Quenched free energy of a disordered hard-core gas on a ladder

No two neighbouring sites of an infinite two-leg ladder may both be occupied. A step adds a rung, with weight u for a particle on the first leg, v for one on the second, or w if it is empty. Steps are independently of type A with w = 4 or B with w = 2, equally likely, and u = 2 and v = 1 throughout. Bound γ = lim ⟨ln Z⟩/N = −βf per step.

Bounds are rounded outwards (lower ones down, upper ones up), as are the least and greatest ratios below. Gaps come from the printed numbers.

The state is the last rung, 00, 10 or 01. From the old state (row) to the new (column), the transfer matrices are A = [4 2 1; 4 0 1; 4 2 0] and B = [2 2 1; 2 0 1; 2 2 0].

By Jensen, averaging Z itself bounds γ from above: (1/2)A + (1/2)B = [3 2 1; 3 0 1; 3 2 0] has the characteristic polynomial λ³ − 3λ² − 11λ − 6 and top eigenvalue 5.2926, so γ ≤ 1.6664. Multiplying each type's matrix by some c > 0 only adds ⟨ln c⟩ to γ, but can improve this annealed bound (Morita). Annealing shifts the types' frequencies to 0.605 and 0.395, and c = (2, 3) counters that. It gives [14 10 5; 14 0 5; 14 10 0]/2, with eigenvalue 12.6736, and subtracting (1/2) ln 2 + (1/2) ln 3 leaves γ ≤ 1.6437. Such weights on runs of 2, 3 and 4 steps give 1.6435525, 1.6435521 and 1.6435520. From below, ln Z is convex in the entries' logarithms, so each entry may be replaced by its geometric mean: [2.8284 2 1; 2.8284 0 1; 2.8284 2 0] has eigenvalue 5.1012, and γ ≥ 1.6294.

End the product of matrices with the column e = (3, 2, 2), which doesn't change γ. A step M after the k steps W multiplies Z by a weighted mean of the ratios of WMe's components to We's, whatever came earlier. So the mean logarithms of the least and greatest ratio bound γ.
k = 0: Ae = (18, 14, 16): 6 to 8; Be = (12, 8, 10): 4 to 5. So (1/2) ln 6 + (1/2) ln 4 ≤ γ ≤ (1/2) ln 8 + (1/2) ln 5, or 1.589 ≤ γ ≤ 1.845.
k = 1: AAe = (116, 88, 100): 25/4 to 58/9; ABe = (74, 58, 64): 4 to 29/7; BAe = (80, 52, 64): 32/5 to 20/3; BBe = (50, 34, 40): 4 to 17/4. So (1/4) ln(25/4) + (1/2) ln 4 + (1/4) ln(32/5) ≤ γ ≤ (1/4) ln(58/9) + (1/4) ln(29/7) + (1/4) ln(20/3) + (1/4) ln(17/4), or 1.615 ≤ γ ≤ 1.658.
k = 2: AAAe = (740, 564, 640): 185/29 to 141/22; AABe = (476, 360, 412): 45/11 to 103/25; ABAe = (488, 384, 424): 244/37 to 53/8; ABBe = (308, 240, 268): 120/29 to 67/16; BAAe = (508, 332, 408): 127/20 to 83/13; BABe = (328, 212, 264): 53/13 to 33/8; BBAe = (328, 224, 264): 164/25 to 33/5; BBBe = (208, 140, 168): 70/17 to 21/5. So 1.6397 ≤ γ ≤ 1.6488.
k = 3: AAAAe = (4728, 3600, 4088): 300/47 to 6.390; AAABe = (3036, 2316, 2624): 41/10 to 193/47; AABAe = (3144, 2376, 2720): 33/5 to 786/119; AABBe = (1980, 1500, 1712): 428/103 to 25/6; ABAAe = (3104, 2440, 2696): 305/48 to 388/61; ABABe = (2000, 1576, 1736): 217/53 to 197/48; ABBAe = (2024, 1576, 1760): 197/30 to 46/7; ABBBe = (1280, 1000, 1112): 278/67 to 25/6; BAAAe = (3248, 2120, 2608): 530/83 to 812/127; BAABe = (2084, 1364, 1672): 209/51 to 341/83; BABAe = (2168, 1400, 1744): 350/53 to 271/41; BABBe = (1364, 884, 1096): 137/33 to 221/53; BBAAe = (2088, 1424, 1680): 89/14 to 261/41; BBABe = (1344, 920, 1080): 45/11 to 115/28; BBBAe = (1368, 920, 1104): 46/7 to 171/26; BBBBe = (864, 584, 696): 29/7 to 146/35. The unrounded ratios give 1.6423 ≤ γ ≤ 1.6447.

Gaps are relative to the plain annealed bound's excess over the last row's midpoint, 0.0228.
k | sequences | γ ≥ | γ ≤ | gap | time
3 | 16 | 1.6423 | 1.6447 | 11% | <0.01 s
4 | 32 | 1.64321 | 1.64388 | 2.9% | <0.01 s
5 | 64 | 1.64345 | 1.64366 | 0.92% | <0.01 s
6 | 128 | 1.643518 | 1.643580 | 0.27% | <0.01 s
7 | 256 | 1.643543 | 1.643563 | 0.088% | <0.01 s
8 | 512 | 1.6435487 | 1.6435546 | 0.026% | <0.01 s
10 | 2,048 | 1.64355168 | 1.64355223 | 0.0024% | 0.01 s

The periodic chain AB = [14 10 6; 10 10 4; 12 8 6] grows at 1.6496 per step, above γ. Long pure stretches, with eigenvalues 6.3878 and 4.1563, give 1.6395, below γ.